BHe⁶⁺ at a bond length of 0.6, 5fσ state: a lower bound for an excited state, by cutting at its nodes

An electron moves around two fixed nuclei on the z axis: A, of charge 5, at z = −0.3, and B, of charge 2, at z = 0.3. The boron nucleus is A, not B. The electron's distances are a from A and b from B. In atomic units, without the constant Coulomb energy between A and B,
  H = −∇²/2 + V, with V = −5/a − 2/b.
Use the prolate spheroidal coordinates λ = 5(a + b)/3 and μ = 5(a − b)/3, and let p = λ² − μ², so that λ ≥ 1, −1 ≤ μ ≤ 1 and V = 10μ/p − 70λ/(3p). The eigenfunctions with angular momentum 0 about the axis can be taken to be a function of λ times a function of μ. E is the energy of the one with one node in λ and three nodes in μ, named here by its united-atom limit. Numerically, E ≈ −0.989358 (computed). The task is to prove E ≥ −0.993 without a basis set.

On functions of λ and μ, 0.18p(H + 0.993) acts as the sum of
  L = −(λ² − 1)∂²/∂λ² − 2λ∂/∂λ + 0.17874λ² − 4.2λ and
  M = −(1 − μ²)∂²/∂μ² + 2μ∂/∂μ + 1.8μ − 0.17874μ².
Let F be L's eigenvalue with one node, and G be M's with three nodes. If −0.993 is replaced by a higher energy, F + G falls, because p > 0, and it vanishes at E. So the claim is that F + G ≥ 0. Numerically F ≈ −11.8823 and G ≈ 11.9446, so the two lower bounds can afford to lose 0.0623 between them.

To bound an eigenvalue with n nodes, cut the range at any n points. Vanishing there is n conditions, so by the min–max principle the eigenvalue is at least the lowest of the pieces' own lowest eigenvalues, for functions that vanish at the cuts. Nothing is lost if the cuts are at the true nodes. By Barta's inequality, a piece's lowest eigenvalue is at least the infimum of w = Lφ/φ, or Mφ/φ, for any smooth φ that is positive inside it. Take φ to be exp(−S) times a factor that vanishes at the cuts, with separate coefficients in S on each piece. Each round works on one variable, and first tries moving its cuts, if any are free to move. If there are none, or that wins back too little of the loss, it adds a term instead. The terms to try are drawn at random from a short list. They are judged by the total over the pieces, since moving the cuts can share out a gain. Optimized values are only computed. The losses come from the printed numbers, as does the final percentage, which is rounded up.

A hydrogen-like 5f orbital with this energy has its radial node at r ≈ 2.84. At that distance from the axis in the midplane, λ = √(1 + 100r²/9), so first cut at λ = 9.5.
On 1 ≤ λ ≤ 9.5, with φ = (9.5 − λ) exp(−αλ),
  w = −α²(λ² − 1) + (2α − 4.2)λ + 0.17874λ² − 2α(λ² − 1)/(9.5 − λ) + 2λ/(9.5 − λ).
The best choice is α ≈ −0.093, for which inf w ≈ −14.9.
On λ ≥ 9.5, with φ = (λ − 9.5) exp(−αλ),
  w = −α²(λ² − 1) + (2α − 4.2)λ + 0.17874λ² + 2α(λ² − 1)/(λ − 9.5) − 2λ/(λ − 9.5).
The best choice is α ≈ 0.231, for which inf w ≈ −14.5.

First cut μ at the nodes of the united atom's spherical harmonic, μ = −0.77, 0 and 0.77.
On −1 ≤ μ ≤ −0.77, with φ = (−0.77 − μ) exp(−αμ),
  w = −α²(1 − μ²) + (1.8 − 2α)μ − 0.17874μ² − 2α(1 − μ²)/(−0.77 − μ) − 2μ/(−0.77 − μ).
The best choice is α ≈ 1.59, for which inf w ≈ 9.73.
On −0.77 ≤ μ ≤ 0, with φ = −μ(0.77 + μ) exp(−αμ),
  w = −α²(1 − μ²) + (1.8 − 2α)μ − 0.17874μ² + (−2 + 1.54μ + 6μ²)/(μ(0.77 + μ)) − 2α(1 − μ²)(−0.77 − 2μ)/(μ(0.77 + μ)).
The best choice is α ≈ 0.848, for which inf w ≈ 10.80.
On 0 ≤ μ ≤ 0.77, with φ = μ(0.77 − μ) exp(−αμ),
  w = −α²(1 − μ²) + (1.8 − 2α)μ − 0.17874μ² − (−2 − 1.54μ + 6μ²)/(μ(0.77 − μ)) + 2α(1 − μ²)(0.77 − 2μ)/(μ(0.77 − μ)).
The best choice is α ≈ −0.719, for which inf w ≈ 12.27.
On 0.77 ≤ μ ≤ 1, with φ = (μ − 0.77) exp(−αμ),
  w = −α²(1 − μ²) + (1.8 − 2α)μ − 0.17874μ² + 2α(1 − μ²)/(μ − 0.77) + 2μ/(μ − 0.77).
The best choice is α ≈ −1.50, for which inf w ≈ 13.10.

Round 1. The bounds lose 3.0 on F and 2.2 on G, so work on F. An attempt to move the cut gains little. The piece whose bound is furthest below its own computed level is λ ≥ 9.5, where the best S is about 0.23λ, for which w is 92.7, −5.6, −14.1, −7.7 and 50.0 at λ = 9.7, 11.2, 14.2, 21.7 and 36.3. Try another term in S:
  term | inf w on each piece
  ln(λ) | −12.082, −11.545
  ln(1 + λ) | −12.320, −11.731
  1/λ | −13.453, −12.275
Keep ln(λ), which has the highest total, so that S = αλ + β ln(λ).

Round 2. The bounds lose 0.20 on F and 2.2 on G, so work on G. The lowest piece is −1 ≤ μ ≤ −0.77. A piece's level rises as it shrinks, so adjust the cuts numerically, towards equal bounds. Rounded, the new cuts are at μ = −0.799, −0.073 and 0.737, and inf w on the pieces is 11.50, 11.53, 11.51 and 11.52.

Round 3. The bounds lose 0.20 on F and 0.44 on G, so work on G. An attempt to move the cuts gains little. The piece whose bound is furthest below its own computed level is −0.073 ≤ μ ≤ 0.737, where the best S is about −0.58μ, for which w is 33.40, 12.73, 11.51, 11.96 and 14.34 at μ = −0.03, 0.15, 0.33, 0.51 and 0.67. Try another term in S:
  term | inf w on each piece
  1/(2 − μ) | 11.670, 12.072, 11.823, 11.662
  μ² | 11.663, 11.972, 12.028, 11.683
  μ³ | 11.657, 11.817, 11.795, 11.675
Keep μ², which has the highest total, so that S = αμ + βμ².

Round 4. The bounds lose 0.20 on F and 0.28 on G, so work on G. The lowest piece is −1 ≤ μ ≤ −0.799. A piece's level rises as it shrinks, so adjust the cuts numerically, towards equal bounds. Rounded, the new cuts are at μ = −0.8014, −0.0739 and 0.7405, and inf w on the pieces is 11.836, 11.835, 11.837 and 11.833.

Round 5. The bounds lose 0.20 on F and 0.11 on G, so work on F. The lowest piece is 1 ≤ λ ≤ 9.5. A piece's level rises as it shrinks, so adjust the cut numerically, towards equal bounds. Rounded, the new cut is at λ = 9.355, and inf w on the pieces is −11.9045 and −11.9029.

Round 6. The bounds lose 0.022 on F and 0.11 on G, so work on G. An attempt to move the cuts gains little. The piece whose bound is furthest below its own computed level is −0.0739 ≤ μ ≤ 0.7405, where the best S is about −0.8263μ + 0.28μ², for which w is 21.34, 12.09, 11.86, 12.04 and 12.12 at μ = −0.03, 0.15, 0.33, 0.51 and 0.68. Try another term in S:
  term | inf w on each piece
  1/(2 − μ) | 11.849, 11.978, 11.997, 11.846
  ln(2 − μ) | 11.849, 11.976, 12.003, 11.847
  1/(2 + μ) | 11.848, 11.951, 12.040, 11.848
  μ⁴ | 11.848, 11.954, 11.994, 11.847
Keep 1/(2 + μ), which has the highest total, so that S = αμ + βμ² + γ/(2 + μ).

Round 7. The bounds lose 0.022 on F and 0.097 on G, so work on G. The lowest piece is −1 ≤ μ ≤ −0.8014. A piece's level rises as it shrinks, so adjust the cuts numerically, towards equal bounds. Rounded, the new cuts are at μ = −0.80255, −0.07528 and 0.74242, and inf w on the pieces is 11.9319, 11.9319, 11.9320 and 11.9317.

The bounds are now about −11.9045 and 11.9317, whose sum is safely positive. So it is enough to prove F ≥ −11.92 and G ≥ 11.92. On each piece, try subsets of the terms, and keep the fewest that leave room for rounding. Round their coefficients one at a time, optimizing the rest again. With these rounded coefficients, each piece's inequality is one for a polynomial on an interval, and is proved by Bernstein subdivision:
  1 ≤ λ ≤ 9.355: φ = (9.355 − λ) exp(−S) with S = 0.42λ − 2.93 ln(λ) gives w ≥ −11.92
  λ ≥ 9.355: φ = (λ − 9.355) exp(−S) with S = 0.4214λ − 2.93 ln(λ) gives w ≥ −11.92
  −1 ≤ μ ≤ −0.80255: φ = (−0.80255 − μ) exp(−S) with S = 4.09μ + 1.5μ² − 0.8/(2 + μ) gives w ≥ 11.92
  −0.80255 ≤ μ ≤ −0.07528: φ = (0.80255 + μ)(−0.07528 − μ) exp(−S) with S = 1.19μ + 0.6μ² − 1/(2 + μ) gives w ≥ 11.92
  −0.07528 ≤ μ ≤ 0.74242: φ = (0.74242 − μ)(0.07528 + μ) exp(−S) with S = 0.741μ − 0.17μ² + 7/(2 + μ) gives w ≥ 11.92
  0.74242 ≤ μ ≤ 1: φ = (μ − 0.74242) exp(−S) with S = 3.14μ − 0.54μ² + 30/(2 + μ) gives w ≥ 11.92
Hence F + G ≥ 0, and E ≥ −0.993, which is within 0.37% of the computed E.